Levels of the one-dimensional well e^(−(x − 1)²) + 0.5e^(−(x + 1)²), from integrals of the potential

On the whole line, H = −d²/dx² − g v(x), with v = e^(−(x − 1)²) + 0.5e^(−(x + 1)²). Write its levels as −κ², with κ₁ > κ₂ > …. Bound κ₁ for g = 0.12, 0.4, 0.95, 2, 3 and 8, using only integrals of v and its derivatives. Relative errors are in brackets.

Bounds are rounded outwards (lower ones down, upper ones up). Percentages come from the printed numbers.

The Faddeev–Zakharov trace identities say that Σκ = I₁ + m₀, Σκ³ = I₃ − 3m₂, Σκ⁵ = I₅ + 5m₄ and Σκ⁷ = I₇ − 7m₆. The I are the Korteweg–de Vries integrals below, and mₙ = −∫₀^∞ kⁿ ln|t(k)| dk/π, where t is the transmission amplitude. Since |t| ≤ 1, the mₙ are moments of a positive measure, and dropping them gives bounds that alternate in direction.

Here v′ = (2 − 2x)e^(−(x − 1)²) + (−1 − x)e^(−(1 + x)²) and v″ = (2 − 8x + 4x²)e^(−(x − 1)²) + (1 + 4x + 2x²)e^(−(1 + x)²). Over the whole line, and enclosed in interval arithmetic,
∫v ≈ 2.65868078
∫v² ≈ 1.7362603
∫v³ ≈ 1.31122716
∫v⁴ ≈ 1.07627043
∫v′² ≈ 1.0577898
∫vv′² ≈ 0.58973435
∫v″² ≈ 3.8518399

I₁ = (1/4)∫gv ≈ 0.66467019g
I₃ = (3/16)∫g²v² ≈ 0.32554881g²
I₅ = (5/32)∫(g³v³ − g²v′²/2) ≈ 0.20487924g³ − 0.082639828g²
I₇ = (35/256)∫(g⁴v⁴ − 2g³vv′² + g²v″²/5) ≈ 0.14714635g⁴ − 0.16125549g³ + 0.10532375g²

For g ≤ 0.95 there is exactly one level: I₁ > 0 requires one, a wall at x = 0.35 removes at most one, and a validated node count finds none on either side of it. So κ₁ lies above I₁ and I₅^(1/5) (if I₅ > 0), and below I₃^(1/3) and I₇^(1/7). Cauchy–Schwarz does better: m₂² ≤ m₀m₄ raises the lower bound, and m₄² ≤ m₂m₆ lowers the upper one. Errors are measured from the middle of the node count's interval.
- g = 0.12: the four integrals are about 0.0797604, 0.00468790, −0.000835982 and 0.00126852. So κ₁ is above 0.079 (41%), and below 0.168 (25%) and 0.386 (187%). Cauchy–Schwarz leaves 0.090 (33%) to 0.161 (20%), and node counting gives 0.1346 < κ₁ < 0.1347.
- g = 0.4: the four integrals are about 0.265868, 0.0520878, −0.000110101 and 0.0102984. So κ₁ is above 0.265 (25%), and below 0.374 (5.3%) and 0.521 (47%). Cauchy–Schwarz leaves 0.321 (9.6%) to 0.3643 (2.6%), and node counting gives 0.35503 < κ₁ < 0.35504.
- g = 0.95: the four integrals are about 0.631437, 0.293808, 0.101076 and 0.0766499. So κ₁ is above 0.631 (3.4%) and 0.632 (3.3%), and below 0.665 (1.8%) and 0.693 (6.1%). Cauchy–Schwarz leaves 0.6487 (0.72%) to 0.6551 (0.26%), and node counting gives 0.65340 < κ₁ < 0.65341.

With any number of levels, κ₁³ ≤ I₃, κ₁⁷ ≤ I₇ and κ₁² ≥ I₅/I₃. If κ₁³ has to exceed I₃/2, then κ₁⁵ + (I₃ − κ₁³)^(5/3) ≥ I₅ is stronger.
- g = 2: the four integrals are about 1.32934, 1.30220, 1.30847 and 1.48559. So κ₁ is below 1.093 (3.5%) and 1.0582 (0.25%), and above 1.002 (5.1%) and 1.0483 (0.69%). As I₁ exceeds the best upper bound, there are at least two levels. Node counting gives 1.05560 < κ₁ < 1.05561, and numerically κ ≈ 1.056 and 0.4488, whose cubes make up 97% of I₃.
- g = 3: the four integrals are about 1.99401, 2.92994, 4.78798 and 8.51287. So κ₁ is below 1.431 (5.7%) and 1.3580 (0.30%), and above 1.278 (5.6%) and 1.3518 (0.16%). As I₁ exceeds the best upper bound, there are at least two levels. Node counting gives 1.35394 < κ₁ < 1.35395, and numerically κ ≈ 1.354 and 0.7577, whose cubes make up 99.6% of I₃.
- g = 8: the four integrals are about 5.31736, 20.8351, 99.6092 and 526.889. So κ₁ is below 2.76 (14%) and 2.449 (1.5%), and above 2.18 (9.7%) and 2.22 (8.0%). As I₁ exceeds twice the best upper bound, there are at least three levels. Node counting gives 2.4133 < κ₁ < 2.4134, and numerically κ ≈ 2.413, 1.735, 1.156 and 0.04567, whose cubes make up 99.9% of I₃.